Bosons with density-assisted hopping on the body-centred cubic lattice at filling 1

Each site of the infinite body-centred cubic lattice holds any number of bosons, n = b†b. A site has 8 neighbours.
H = −Σ_⟨ij⟩ K_ij + Σ u_i, with K_ij = b_i†b_j + (1/8)b_i†(n_i + n_j)b_j + h.c. and u = 8n(n − 1).
Bound e, the lowest energy per site at mean density ⟨n⟩ = 1.

Bounds and percentage ranges are rounded outwards (lower ends down, upper ends up). Gaps and other percentages come from the printed numbers.

Anderson's bound writes H as a sum of overlapping cluster Hamiltonians h, each at least its lowest level. Single bonds need no chemical potential here. Each h conserves N = Σ n, so small N can be diagonalized (levels at or near the minimum are rounded down, to certified floors). For the tail of large N, h is bounded by a sum of one-site floors, since K_ij ≤ κ_i + κ_j with κ = (7/8)n + ¼n².
A bond has h = −K₁₂ + (1/8)(u₁ + u₂). On |1, 1⟩, |2, 0⟩ (symmetrized) it is [0, −9/4; −9/4, 2]. For N = 0…4 the lowest levels are 0, −1, −1.4623, −1.155, −0.124. For whole n the floor is 0.75n² − 1.875n ≥ 2n − 4.875 on each end, so h ≥ 2N − 9.75, which is at least 0.25 from N = 5 on. So e ≥ 4 × (−1.4623) ≥ −5.850.

For the star of bonds around a site, let h be 0.54u − 0.4n at the centre, plus the mean of 0.46u + 0.55n − 4K over its 8 neighbours. For N = 0…12 the lowest levels are 0, −1.599, −2.393, −2.992, −3.465, −3.834, −4.111, −4.297, −4.392, −4.3941, −4.298, −4.103, −3.807, and none is below −3.412 from there to N = 20. For whole n the floor is 3.32n² − 8.22n ≥ 0.85n − 5.75 on the centre and 0.335n² − 0.82875n ≥ 0.85n − 2.02125 on each of 8 tips, so h ≥ 0.85N − 21.92, which is at least −4.07 from N = 21 on. The stars add up to H with u replaced by u + 0.15n, so e ≥ −0.15 − 4.3941 ≥ −4.545.

Trial states bound e from above. The best Gutzwiller product of one-site states that was found has probabilities P(0), P(1), … ≈ 0.225, 0.570, 0.186, 0.018, 0.001, <0.001, … with |⟨b⟩| = 0.93. From its unrounded amplitudes, on-site energy 3.9364 and hopping −8.1578 give e ≤ −4.221. Products of clusters of 2 sites, holding 1/8 of the bonds, give −4.229. Those of 4 sites, holding 1/4 of the bonds, give −4.237.

In the table, a cluster's bonds first have equal weights within a class, each with its share of its ends. Then each u, n and bond gets its own weight. The chemical potential is optimized for every entry. Sectors up to the listed N are certified one by one, on symmetric states, which hold the lowest level by Perron–Frobenius. Gaps from the reweighted bounds to −4.237 are relative to T = 8.15, the size of the hopping energy in the cluster product.
clusters | sites | N ≤ | states in the largest sector | e ≥ (equal) | e ≥ (reweighted) | gap | seconds
bonds | 2 | 24 | 13 | −5.849 | −5.849 | 20% | 0.07
4-rings | 4, 4 | 10 | 47 | −5.023 | −5.023 | 9.6% | 0.1
stars | 9 | 22 | 3262 | −4.550 | −4.545 | 3.8% | 1

Once averaged over the lattice's symmetries, a state has the same ⟨n⟩, ⟨u⟩ and ⟨K⟩ throughout each class, and reweighting exploits that. The optimum of the equally weighted stars has these uncertified averages:
part | averages | its best share of the class's u or K
α: 1 site of degree 8 | ⟨n⟩ = 1.00, ⟨u⟩ = 3.76 | 0.54
β: 8 sites of degree 1 | ⟨n⟩ = 1.00, ⟨u⟩ = 3.49 | 0.46
8 bonds α–β | ⟨K⟩ = 2.04 | 1.00
After reweighting, ⟨u⟩ = 3.64 on sites and ⟨K⟩ = 2.05 on bonds. Leaving the weights of n or of u unoptimized gives −4.545 or −4.550. With all weights free, also making equivalent sites agree on every P(n) up to n = 4 adds nothing visible. At the reweighted optimum (−4.545) the 9-site cluster has N = 9, and P(n) ≈ 0.212, 0.592, 0.182, 0.014, <0.001, … on a site of degree 8, against 0.224, 0.572, 0.185, 0.018, 0.001, <0.001, … in the cluster product. Thus −4.545 ≤ e ≤ −4.237, and the Gutzwiller bound is too high by 0.19% to 4.0% of T.

With the hopping scaled by s, using reweighted stars:
s | e ≥ | Gutzwiller e ≤ | its largest |⟨b⟩|
1/4 | −0.130 | 0.000 | 0
1/2 | −0.954 | −0.657 | 0.76
3/4 | −2.589 | −2.276 | 0.88
5/4 | −6.649 | −6.325 | 0.95
As e is concave in s, the true hopping energy at s = 1 is at least (−6.649 + 4.237)/0.25 = −9.648 and at most (−4.237 + 2.589)/0.25 = −6.592.